Choosing moments to bound the energy of a seven-site cluster with 10 bonds in the attractive Hubbard model

The seven sites have one orbital each, and the 10 bonds are 1–2–…–7, 1–6, 2–5, 2–7 and 3–5. The Hamiltonian is H = −t Σ hᵢⱼ + U Σ nᵢ↑nᵢ↓, where hᵢⱼ = Σσ (c†ᵢσ cⱼσ + h.c.) hops along a bond. Here t = −1 and U = −2, so energies are in units of |t|.

E₀ is the lowest energy of this finite lattice model with seven electrons. Which of 10 families of constraints raise a lower bound on it most?

Bounds are rounded outwards (lower ones down, upper ones up). Unless stated otherwise, gaps and percentages come from the printed numbers.

The one-electron levels are −2.549, −1.272, −0.792, 0, 0.186, 1.372 and 3.056, so seven free electrons leave an open shell, with one in the orbital at 0, at a total of −9.23. With the interaction, the best determinant found gives E₀ ≤ −12.8623, and a Lanczos vector of spin 1/2 over 1225 determinants gives E₀ ≤ −13.1243. Their difference, 0.2620, serves as the correlation energy.

A ground state chosen with total Sᶻ = ½ makes the matrix ⟨A†B⟩ positive semidefinite for A, B in any list of operators, and has ⟨A†(Σnᵢ − 7)⟩ = ⟨A†(Sᶻ − ½)⟩ = 0, so the least ⟨H⟩ under these conditions is a lower bound. The first list has 1, cᵢσ, nᵢ, nᵢ↑nᵢ↓, cᵢ↑cᵢ↓, the spins Sᵢ and their adjoints. Averaging over the symmetry (1↔7) leaves 223 unknown moments, and the bound is −15.2271, which up to rounding is the free value plus U for three pairs. No state has the optimal moments found. They make site 5 empty, single and double with probabilities p₀ = 0.386, p₁ = 0.000 and p₂ = 0.614, for which Cauchy–Schwarz limits √(⟨h₂₅⟩² + ⟨h₃₅⟩² + ⟨h₄₅⟩² + ⟨h₅₆⟩²) to √(8p₁)(√p₀ + √p₂) = 0.00, yet they have √(0.119² + 0.963² + 1.381² + 0.970²) = 1.95.

At site 3 the equations of motion are
  [c₃↑, H] = c₂↑ + c₄↑ + c₅↑ − 2n₃↓c₃↑,
  [n₃↓c₃↑, H] = −2n₃↓c₃↑ + (n₃↓c₂↑ − S⁻₃c₂↓ + c†₂↓c₃↑c₃↓) + (n₃↓c₄↑ − S⁻₃c₄↓ + c†₄↓c₃↑c₃↓) + (n₃↓c₅↑ − S⁻₃c₅↓ + c†₅↓c₃↑c₃↓).
They suggest some of these 10 candidates, each taken together with adjoints, spin-rotated images and i ↔ j:
- Hubbard operators: nᵢ↓cᵢ↑ on the 7 sites
- bond hops: c†ᵢσ cⱼσ′ on the 10 bonds
- spin-dressed electrons: Sᶻᵢcⱼ↑ + S⁻ᵢcⱼ↓ on the 10 bonds
- pair-dressed holes: c†ⱼ↓cᵢ↑cᵢ↓ on the 10 bonds
- electron triples: cᵢ↑cᵢ↓cⱼ↑ on the 10 bonds
- spin-dressed Hubbard operators: Sᶻᵢ(nⱼ↓ − ½)cⱼ↑ + S⁻ᵢ(nⱼ↑ − ½)cⱼ↓ on the 10 bonds
- distant charge dressings: nᵢcₖ↑ on the 9 pairs i, k two bonds apart
- distant pair dressings: c†ₖ↓cᵢ↑cᵢ↓ on the 9 pairs i, k two bonds apart
- two-site density matrices: ρ ⪰ 0 on the 10 bonds
- three-site density matrices: ρ ⪰ 0 on the 17 connected triples

Each round tries every candidate left. The table gives the share of the remaining gap that it closes, and the best is kept. A row ends when its family is kept, and too large means over 3500 moments. We stop after five rounds. Figures for sets whose bounds aren't printed use unrounded values.

candidate | round 1 | round 2 | round 3 | round 4 | round 5
Hubbard operators | 77%
bond hops | 62% | 7% | 11% | 8% | 9%
spin-dressed electrons | 42% | 18% | 17% | 18% | too large
pair-dressed holes | 0% | 23% | 25%
electron triples | 0% | 0% | 2% | 3% | 3%
spin-dressed Hubbard operators | 11% | 6% | 9% | 7% | too large
distant charge dressings | <0.1% | 26% | 21% | 25% | too large
distant pair dressings | 0% | 27% | 23% | 28%
two-site density matrices | 35% | 5% | 0% | 0% | 0%
three-site density matrices | 63% | 46%

round | added | moments | largest block | seconds for the kept set | E₀ ≥ | gap/correlation energy
1 | Hubbard operators | 317 | 17 | 0.08 | −13.6124 | 186%
2 | three-site density matrices | 2324 | 17 | 9.6 | −13.3893 | 101%
3 | pair-dressed holes | 2500 | 28 | 9.9 | −13.3218 | 75%
4 | distant pair dressings | 3030 | 41 | 15 | −13.2671 | 55%
5 | bond hops | 3230 | 49 | 19 | −13.2542 | 50%

The distant pair dressings work together with the Hubbard operators: they raise the bound by under 0.001 in round 1, but by 0.134 in round 2. Once the Hubbard operators are in, the gain from three-site density matrices falls from 1.326 to 0.2231. Leaving one family out of the final set multiplies its gap by 2.7 (Hubbard operators), 1.53 (three-site density matrices), 1.40 (pair-dressed holes), 1.40 (distant pair dressings) and 1.10 (bond hops).

Here are some uncertified moments of the optima found, beside the symmetry-averaged trial state's. Spin correlations are left out where the energy needn't fix them yet.

moment | round 1 | round 2 | round 5 | trial state
⟨n₁⟩ | 0.781 | 0.699 | 0.729 | 0.442
⟨n₂⟩ | 0.973 | 0.990 | 0.969 | 1.199
⟨n₃⟩ | 1.211 | 1.245 | 1.244 | 1.227
⟨n₄⟩ | 1.156 | 1.221 | 1.212 | 1.373
⟨n₅⟩ | 1.220 | 1.267 | 1.264 | 1.292
⟨n₆⟩ | 0.878 | 0.879 | 0.853 | 1.024
⟨n₁↑n₁↓⟩ | 0.283 | 0.209 | 0.212 | 0.089
⟨n₂↑n₂↓⟩ | 0.316 | 0.312 | 0.291 | 0.364
⟨n₃↑n₃↓⟩ | 0.449 | 0.439 | 0.440 | 0.417
⟨n₄↑n₄↓⟩ | 0.431 | 0.455 | 0.440 | 0.518
⟨n₅↑n₅↓⟩ | 0.456 | 0.458 | 0.452 | 0.454
⟨n₆↑n₆↓⟩ | 0.269 | 0.257 | 0.240 | 0.281
⟨h₁₂⟩ | −0.820 | −0.812 | −0.814 | −0.778
⟨h₁₆⟩ | −0.900 | −0.882 | −0.882 | −0.942
⟨h₂₃⟩ | −0.953 | −0.979 | −0.959 | −0.945
⟨h₂₅⟩ | −0.420 | −0.442 | −0.424 | −0.472
⟨h₃₄⟩ | −1.025 | −1.036 | −1.036 | −1.037
⟨h₃₅⟩ | −0.952 | −0.990 | −0.995 | −1.062
⟨h₄₅⟩ | −1.100 | −1.124 | −1.129 | −1.140
⟨S₁·S₂⟩ | – | −0.040 | −0.042 | −0.042
⟨S₁·S₆⟩ | – | −0.052 | −0.052 | −0.062
⟨S₂·S₃⟩ | – | −0.077 | −0.068 | −0.058
⟨S₂·S₅⟩ | – | 0.010 | −0.003 | −0.010
⟨S₃·S₄⟩ | – | −0.080 | −0.082 | −0.080
⟨S₃·S₅⟩ | – | −0.067 | −0.068 | −0.084

With the multipliers checked in interval arithmetic, the families kept give −13.2542 ≤ E₀ ≤ −13.1243. For other values of U, here is the bracket with the first list and Hubbard operators, and the share of it that one more family closes. Families that would need 1800 moments or more in the original model are left out.

U | −8 | 1 | 2 | 4 | 8 | 16
E₀ ≤ | −28.465 | −7.634 | −6.282 | −4.366 | −2.626 | −1.424
E₀ ≥ | −29.981 | −7.787 | −6.769 | −5.359 | −3.675 | −2.138
bond hops | 3% | 6% | 12% | 11% | 10% | 7%
spin-dressed electrons | 12% | 64% | 66% | 65% | 70% | 76%
pair-dressed holes | 21% | 14% | 9% | 7% | 5% | 4%
electron triples | 0% | 0% | 0% | 0% | 0% | 0%
spin-dressed Hubbard operators | 4% | 10% | 12% | 15% | 31% | 65%
distant charge dressings | 20% | 19% | 11% | 6% | 2% | 0.5%
distant pair dressings | 19% | 23% | 11% | 4% | 1% | 0.2%
two-site density matrices | 16% | 0% | 2% | 4% | 7% | 8%